Bose–Bose mixture on the plaquette square lattice at filling 1/2 + 1/2

Each site of the infinite plaquette square lattice (disjoint 2×2 plaquettes, joined by link bonds) holds any number of bosons a and b, with n = n_a + n_b. A site has 2 plaquette bonds and 2 link bonds.
H = −Σ_plaquette K_ij − ½ Σ_link K_ij + Σ u_i, with K_ij = a_i†a_j + ¼b_i†b_j + h.c. and u = 15n_a(n_a − 1) + 15n_b(n_b − 1) + 45n_a n_b.
Bound e, the lowest energy per site at mean density ⟨n_a⟩ = 1/2 and ⟨n_b⟩ = 1/2.

Bounds and percentage ranges are rounded outwards (lower ends down, upper ends up). Gaps and other percentages come from the printed numbers.

Anderson's bound writes H as a sum of overlapping cluster Hamiltonians h, each at least its lowest level. A chemical potential handles the density: replacing u by v = u − 1.84n_a − 2.38n_b shifts e by −2.11. Each h conserves N = Σ n, so small N can be diagonalized (levels at or near the minimum are rounded down, to certified floors). For the tail of large N, h is bounded by a sum of one-site floors, since K_ij ≤ κ_i + κ_j with κ = n_a + ¼n_b, and minimizing over the composition gives u ≥ 15n² − 15n. Of the coefficients of n_a and n_b, the lower is used for n.
A plaquette bond has h = −K₁₂ + (1/3)(v₁ + v₂). On |a, b⟩, |ab, 0⟩ (symmetrized) it is [−211/150, −5/4; −5/4, 2039/150]. For N = 0…2 the lowest levels, with their (N_a, N_b), are 0, −1.6134 (1, 0), −1.612 (2, 0). For whole n the floor is 5n² − (496/75)n ≥ 8n − 721/75 on each end, so h ≥ 8N − 1442/75, which is at least 4.7733 from N = 3 on.
A link bond has 1/2 times the h of a plaquette bond.
So e ≥ 2.11 − 1.6134 − 0.8067 ≥ −0.311.

Trial states bound e from above. The best Gutzwiller product of one-site states that was found without phase separation has n = 1. On-site energy 0 and hopping 0 give e ≤ 0.000. Products of clusters of 2 sites, holding 1/2 of the plaquette bonds, give −0.035. Those of 3 sites, holding 1/2 of the plaquette bonds and 1/6 of the link bonds, give −0.046. Separating the species, each at density 1, in a Mott state dressed with particle–hole pairs, gives 1/2 × (−0.1636) + 1/2 × (−0.0104), or e ≤ −0.087.

In the table, a cluster's bonds first have equal weights within a class, each with its share of its ends. Then each u, n_a, n_b and bond gets its own weight. The chemical potential is optimized for every entry. Sectors up to the listed N are certified one by one, on symmetric states, which hold the lowest level by Perron–Frobenius. A star is all the bonds at one site. Gaps from the reweighted bounds to −0.087 are relative to T = 0.173, the size of the retained hopping energy in the phase-separated state.
clusters | sites | N ≤ | states in the largest sector | e ≥ (equal) | e ≥ (reweighted) | gap | seconds
bonds | 2, 2 | 18 | 50 | −0.308 | −0.308 | 128% | 2
pairs of adjacent bonds of one class | 3, 3 | 6 | 52 | −0.213 | −0.181 | 54% | 0.4
4-rings | 4, 4, 4 | 8 | 313 | −0.173 | −0.163 | 44% | 0.9
stars | 5 | 11 | 7480 | −0.140 | −0.109 | 13% | 21

Once averaged over the lattice's symmetries, a state has the same ⟨n⟩, ⟨u⟩ and ⟨K⟩ throughout each class, and reweighting exploits that. The optimum of the equally weighted stars has these uncertified averages:
part | averages | its best share of the class's u or K
α: 1 site of degree 4 | ⟨n⟩ = 1.00, ⟨u⟩ = 0.21 | 0.85
β: 2 sites of degree 1 | ⟨n⟩ = 1.00, ⟨u⟩ = 0.09 | 0.12
γ: 2 sites of degree 1 | ⟨n⟩ = 1.00, ⟨u⟩ = 0.04 | 0.03
2 plaquette bonds α–β | ⟨K⟩ = 0.22 | 1.00
2 link bonds α–γ | ⟨K⟩ = 0.13 | 1.00
After reweighting, ⟨u⟩ = 0.13 on sites, ⟨K⟩ = 0.18 on plaquette bonds and ⟨K⟩ = 0.12 on link bonds. Leaving the weights of n or of u unoptimized gives −0.124 or −0.140. With all weights free, also making equivalent sites agree on every P(n) up to n = 4 adds nothing visible. At the reweighted optimum (−0.109) the 5-site cluster has N = 5. Thus −0.109 ≤ e ≤ −0.087, and the Gutzwiller bound is too high by 50% to 64% of T.

With the hopping scaled by s, using reweighted 4-rings (the Gutzwiller bound stays at 0):
s | e ≥
1/4 | −0.010
1/2 | −0.041
3/4 | −0.091
5/4 | −0.258
3/2 | −0.375
2 | −0.679
As e is concave in s, the true hopping energy at s = 1 is at least (−0.375 + 0.087)/0.5 = −0.576 and at most (−0.087 + 0.01)/0.75 < −0.102.